²⁵Mg in Elliott's model with Majorana exchange and spin–orbit coupling: Casimir bounds

²⁵Mg is modelled as four protons and five neutrons in the sd shell, a finite basis of six oscillator orbitals, outside ¹⁶O. In MeV,
H = −0.05 Q·Q − M − 2 Σl·s,
where Q = Σ √(16π/5) r²Y₂ is Elliott's quadrupole operator within the shell (oscillator length 1), M sums the exchange of positions over all pairs, and Σl·s is the spin–orbit coupling. Bound the ground-state energy E.

Bounds are rounded outwards (lower ones down, upper ones up). Gaps come from the printed numbers.

E is at least the sum of the terms' separate minima, which group theory bounds. Q·Q = 4C − 3L(L + 1) ≤ 4C, with the SU(3) Casimir C = λ² + μ² + λμ + 3λ + 3μ. The orbital symmetry is a Young diagram of 9 boxes, with at most four columns (for the four spin–isospin states). Its greatest C comes from giving its rows to orbitals (n_z, n_x, n_y) in an extreme order, with λ = Σ(n_z − n_x) and μ = Σ(n_x − n_y). For [4 4 1],
4·(2,0,0) + 4·(1,1,0) + (1,0,1) = (13, 4, 1), so (λ, μ) = (9, 3) and C = 153.
Another order gives 4·(2,0,0) + 4·(1,1,0) + (0,2,0) = (12, 6, 0), so (λ, μ) = (6, 6) and C = 144.
M is fixed by the diagram, as pairs in a row minus pairs in a column: 12 − 6 = 6.
The best eight of the 14 diagrams are:
diagram | quanta | (λ, μ) | C | M | −0.2 C − M
[4 4 1] | (13, 4, 1) | (9, 3) | 153 | 6 | −36.6
[4 3 2] | 4·(2,0,0) + 3·(1,1,0) + 2·(1,0,1) = (13, 3, 2) | (10, 1) | 144 | 3 | −31.8
[4 3 1 1] | 4·(2,0,0) + 3·(1,1,0) + (1,0,1) + (0,2,0) = (12, 5, 1) | (7, 4) | 126 | 1 | −26.2
[4 2 2 1] | 4·(2,0,0) + 2·(1,1,0) + 2·(1,0,1) + (0,2,0) = (12, 4, 2) | (8, 2) | 114 | −1 | −21.8
[3 3 3] | 3·(2,0,0) + 3·(1,1,0) + 3·(1,0,1) = (12, 3, 3) | (9, 0) | 108 | 0 | −21.6
[3 3 2 1] | 3·(2,0,0) + 3·(1,1,0) + 2·(1,0,1) + (0,2,0) = (11, 5, 2) | (6, 3) | 90 | −3 | −15
[4 2 1 1 1] | 4·(2,0,0) + 2·(1,1,0) + (1,0,1) + (0,2,0) + (0,1,1) = (11, 5, 2) | (6, 3) | 90 | −4 | −14
[3 3 1 1 1] | 3·(2,0,0) + 3·(1,1,0) + (1,0,1) + (0,2,0) + (0,1,1) = (10, 6, 2) | (4, 4) | 72 | −6 | −8.4

Next, l·s is 1 in d5/2, 0 in s1/2 and −3/2 in d3/2. Filling in that order with protons and with neutrons, Σl·s ≤ [4·1] + [5·1] = 9. Together, E ≥ −36.6 − 2·9 = −54.6 MeV.

The density-matrix conditions DQG (⟨O†O⟩ ≥ 0 for O quadratic in the nucleon operators) and T1, T2 (⟨O†O + OO†⟩ ≥ 0 for cubic O), averaged over isospin with ⟨T²⟩ ≥ 3/4, treat the terms together. The caps Q·Q ≤ 612, M ≤ 6 and Σl·s ≤ 9 can be added to them. Gaps to the best upper bound are shares of the quadrupole energy's cap, 30.6 MeV, and the relaxations' means are uncertified.
method | bound | gap | ⟨Q·Q⟩ | ⟨M⟩ | ⟨Σl·s⟩ | time
separate minima | ≥ −54.60 | 47% | – | – | – | –
DQG | ≥ −51.55 | 37% | 793.42 | 6.64 | 2.62 | 70 ms
DQG, caps | ≥ −47.02 | 22% | 612.00 | 5.06 | 5.68 | 80 ms
DQG, T1, T2 | ≥ −44.01 | 12% | 616.06 | 6.04 | 3.58 | 0.7 s
DQG, T1, T2, caps | ≥ −44.01 | 12% | 612.00 | 5.96 | 3.72 | 0.7 s
Hartree–Fock | ≤ −36.54 | – | 498.44 | 4.51 | 3.55 | 0.1 s
diagonalization | ≤ −40.22 | – | 557.63 | 4.72 | 3.81 | 3 s

The DQG optimum exceeds Q·Q's cap by 181.42 and M's cap by 0.64. Adding one cap alone raises its bound to −47.02 for Q·Q and −51.26 for M, and the other changes nothing to these digits. With T1 and T2, the optimum exceeds Q·Q's cap by 4.06 and M's cap by 0.04. In the best trial state, the terms fall short of their caps by 0.05·(612 − 557.63) ≈ 2.72 MeV (Q·Q), 1·(6 − 4.72) ≈ 1.28 MeV (M) and 2·(9 − 3.81) ≈ 10.38 MeV (Σl·s). In all, −44.01 ≤ E ≤ −40.22 MeV, with the lower bound from the row for DQG, T1 and T2, whose own certificate isn't printed. Since no other term can pass its cap, the ground state has ⟨Q·Q⟩ ≥ (40.22 − 1·6 − 2·9)/0.05 ≥ 324.